Building the Kantorovich potential of three electrons on 10 sites of a honeycomb lattice

A finite lattice model has three electrons, at most one per site. Along two unit vectors at 60°, the sites are A (2,0), B (3,0), C (1,1), D (3,1), E (1,2), F (2,2), G (0,3), H (2,3), J (0,4), K (1,4):

   A B
  C   D
   E F
  G   H
   J K

The softened Coulomb pair energy 200/√(r² + 1) is rounded to w = 141, 100, 89, 71, 63, 55, 53 at squared distances r² = 1, 3, 4, 7, 9, 12, 13. The mean occupations are ρ = A 0.15, B 0.15, C 0.15, D 0.15, E 0.2, F 0.25, G 0.2, H 0.4, J 0.4, K 0.95. A plan is a mixture of configurations (lists of occupied sites) with these means, and V is the least mean repulsion of any plan. No quantum state with these occupations has less.

The pair energies are
    B   C   D   E   F   G   H   J   K
A 141 141 100 100  89  71  63  55  53
B     100 141  89 100  63  71  53  55
C          89 141 100 100  71  71  63
D             100 141  71 100  63  71
E                 141 141 100 100  89
F                     100 141  89 100
G                          89 141 100
H                             100 141
J                                 141

Given any potential u on the sites, call a configuration's repulsion minus its sum of u its net energy. If c is the lowest of the 120 net energies, averaging gives V ≥ c + Σ u_i ρ_i. Start from the Hartree potential Σ_{j≠i} w_ij ρ_j, rounded: u = A 211, B 215, C 239, D 252, E 293, F 300, G 286, H 293, J 281, K 212. The lowest are BGH, CHJ, DGH, with c = 223 − 215 − 286 − 293 = −571, so V ≥ −571 + 759.35 = 188.35.

If every lowest configuration has at most k electrons in a set S, but ρ(S) > k, raising u on S by δ gains δ(ρ(S) − k), until a fuller configuration ties. Each step scans many sets for an S with a large gain. It lists the configurations that are lowest, then one that ties with them soonest and its present net energy. A site written twice counts double, and is raised by 2δ.
1. S = K has ρ = 0.95 but gets none from BGH, CHJ, DGH. DGK has 1 there, at 242 − 252 − 286 − 212 = −508, so δ = 63. Now u = (211, 215, 239, 252, 293, 300, 286, 293, 281, 275), c = −571, V ≥ 248.2.
2. S = HK has ρ = 1.35 but gets 1 from BGH, CHJ, DGH, DGK. CHK has 2 there, at 275 − 239 − 293 − 275 = −532, so δ = 39. Now u = (211, 215, 239, 252, 293, 300, 286, 332, 281, 314), c = −610, V ≥ 261.85.
3. S = JK has ρ = 1.35 but gets at most 1 from BGH, CHJ, CHK, DGH, DGK. DJK has 2 there, at 275 − 252 − 281 − 314 = −572, so δ = 38. Now u = (211, 215, 239, 252, 293, 300, 286, 332, 319, 352), c = −648, V ≥ 275.15.
4. S = ABFK has ρ = 1.5 but gets at most 1 from CHJ, CHK, DGK, DJK. FJK has 2 there, at 330 − 300 − 319 − 352 = −641, so δ = 7. Now u = (218, 222, 239, 252, 293, 307, 286, 332, 319, 359), c = −655, V ≥ 278.65.
5. S = ABCEGJ has ρ = 1.25 but gets 1 from CHK, DGK, DJK, FJK. AHJ has 2 there, at 218 − 218 − 332 − 319 = −651, so δ = 4. Now u = (222, 226, 243, 252, 297, 307, 290, 332, 323, 359), c = −659, V ≥ 279.65.
6. S = ABCDEF has ρ = 1.05 but gets 1 from AHJ, BJK, CHK, DGK, DJK, FJK. BEK has 2 there, at 233 − 226 − 297 − 359 = −649, so δ = 10. Now u = (232, 236, 253, 262, 307, 317, 290, 332, 323, 359), c = −669, V ≥ 280.15.
7. S = AK has ρ = 1.1 but gets 1 from AHJ, BEK, BJK, CHK, DGK, DJK, FJK. AFK has 2 there, at 242 − 232 − 317 − 359 = −666, so δ = 3. Now u = (235, 236, 253, 262, 307, 317, 290, 332, 323, 362), c = −672, V ≥ 280.45.
8. S = EGHJK has ρ = 2.15 but gets at most 2 from AFK, AHJ, AHK, BEK, BJK, CHK, DGK, DJK, FJK. EHK has 3 there, at 330 − 307 − 332 − 362 = −671, so δ = 1. Now u = (235, 236, 253, 262, 308, 317, 291, 333, 324, 363), c = −674, V ≥ 280.6.
9. S = ACEGJK has ρ = 2.05 but gets 2 from AHJ, AHK, BEK, BJK, CHK, DGK, DJK, EHK, FJK. AJK has 3 there, at 249 − 235 − 324 − 363 = −673, so δ = 1. Now u = (236, 236, 254, 262, 309, 317, 292, 333, 325, 364), c = −676, V ≥ 280.65.
10. S = ABCEFGGHJK has ρ = 3.05 but gets at most 3 from AHJ, AHK, AJK, BEK, BJK, CHK, DGK, DJK, EHK, FJK. BGK has 4 there, at 218 − 236 − 292 − 364 = −674, so δ = 2. Now u = (238, 238, 256, 262, 311, 319, 296, 335, 327, 366), c = −682, V ≥ 280.75.

The lowest configurations can now be mixed into ρ, and such a plan attains the bound:
probability | configuration | repulsion | sum of u
0.25 | FJK | 89 + 100 + 141 = 330 | 1012
0.15 | CHK | 71 + 63 + 141 = 275 | 957
0.15 | DGK | 71 + 71 + 100 = 242 | 924
0.15 | EHK | 100 + 89 + 141 = 330 | 1012
0.05 | AHJ | 63 + 55 + 100 = 218 | 900
0.05 | AHK | 63 + 53 + 141 = 257 | 939
0.05 | AJK | 55 + 53 + 141 = 249 | 931
0.05 | BEK | 89 + 55 + 89 = 233 | 915
0.05 | BGK | 63 + 55 + 100 = 218 | 900
0.05 | BJK | 53 + 55 + 141 = 249 | 931
Hence V = 0.25·330 + 0.15·275 + 0.15·242 + 0.15·330 + 0.05·218 + 0.05·257 + 0.05·249 + 0.05·233 + 0.05·218 + 0.05·249 = 280.75, which is 98.66 below the mean field, Σ_{i<j} w_ij ρ_i ρ_j = 379.41. Relative to that 98.66, the gap was 94% initially, 19% after step 2, 1.1% after step 5, 0.15% after step 8 and 0.10% after step 9.